Ground-state energy of soft matter on a line with the contact repulsion max(0, 1 − r/2.3)³

Identical classical particles lie on a line at mean density 1, with the pair energy v(r) = max(0, 1 − r/2.3)³. They may coincide. Bound e₀, the infimum of the energy per particle e over all periodic configurations, with any cell and any number of particles in it.

Bounds are rounded outwards (lower ones down, upper ones up) after allowing for numerical error, which can move even a round value. Unless stated otherwise, gaps come from the printed bounds, and shares of the gap are rounded so that they add up.

Poisson summation gives, for any smooth and rapidly falling radial h,
e = [ĥ(0) − h(0)]/2 + ½ Σ n (v − h)(r) + ½ Σ m ĥ(k),
where n is the mean number of partners at distance r, m ≥ 0 is the Bragg intensity at |k| > 0 (1 for each reciprocal vector of a lattice), and transforms use exp(−2πik·x). The first term is Cohn and Kumar's bound if h ≤ v and ĥ ≥ 0. Numerically v̂(0) = 1.150, and v̂ stays above −10⁻⁵ up to k = 4.

The best trial crystal from a wider scan, and four of its rivals, with each pair on a site costing v(0) = 1. Both v and e use the unrounded r, and e covers all shells, with the tail bounded.
crystal | per site | first three r (n) on other sites | v(r) | e, at most
evenly spaced | 1 | 1 (2), 2 (2), 3 (2) | 0.181, 0.00222, 0 | 0.182789512617
evenly spaced | 2 | 2 (4), 4 (4), 6 (4) | 0.00222, 0, 0 | 0.505
evenly spaced | 3 | 3 (6), 6 (6), 9 (6) | 0, 0, 0 | 1.001
evenly spaced | 4 | 4 (8), 8 (8), 12 (8) | 0, 0, 0 | 1.51
evenly spaced | 5 | 5 (10), 10 (10), 15 (10) | 0, 0, 0 | 2.01
Here v is convex, so Jensen's inequality for the j-th neighbours, whose mean distance is j, already proves even spacing optimal. What follows shows how well the Fourier method recovers that.

A certificate of degree 3. With x = 0.5πr² and y = πk²/0.5, the transform takes x, x², x³ times e⁻ˣ to 0.5 − y, 0.75 − 3y + y², 1.875 − 11.25y + 7.5y² − y³ times 0.5^(−1/2) e⁻ʸ. So
h = (0.5451 + 0.1712x + 0.03531x² − 0.008599x³) e⁻ˣ has
ĥ = 0.5^(−1/2) (0.641059375 − 0.18039125y − 0.0291825y² + 0.008599y³) e⁻ʸ.
Interval arithmetic proves h ≤ v and ĥ ≥ 0. It's nearly tight at r = 0.97 (v = 0.1934, h = 0.1933), r = 2.17 (v = 0.0001806, h = 0.0001615) and k = 0.8 (ĥ = 7.4×10⁻⁵). With ĥ(0) = 0.90659 it gives e₀ ≥ 0.1807.

Higher degrees, verified in the same way, with the best of five widths. Gaps are relative to the upper bound. The shells (uncertified) are the first with a weight over 0.001 in the relaxed optimum, the cheapest n, m ≥ 0 that obey Poisson's formula to that degree. No configuration need have them.
degree | x/πr² | r (n) | k (m) | lower bound | gap | seconds (for that width)
3 | 0.5 | 0.971 (1.87), 2.169 (5.86) | 0.799 (0.56) | 0.18086 | 1.1% | 0.09
7 | 0.5 | 1 (2), 2 (2), 3.006 (2.05) | 1 (2) | 0.182788750 | 0.00042% | 0.2
15 | 0.8 | 1 (2), 2 (2), 3 (2) | 1 (2), 2 (2) | 0.182789512568 | 2.7×10⁻⁸% | 0.3
So 0.182789512568 ≤ e₀ ≤ 0.182789512617.

The gap, from unrounded values, shell by shell in the best trial state:
shell | n or m | share of gap
r = 1 | 2 | 17.5%
r = 2 | 2 | 19.8%
r = 3 | 2 | 16.3%
k = 1 | 2 | 23.3%
k = 2 | 2 | 21.4%
k = 3 | 2 | 1.5%
Farther shells supply 0.2%.

The last h also proves e₀ ≥ 0.4610823919587ρ − 0.2782928793907 at every density ρ.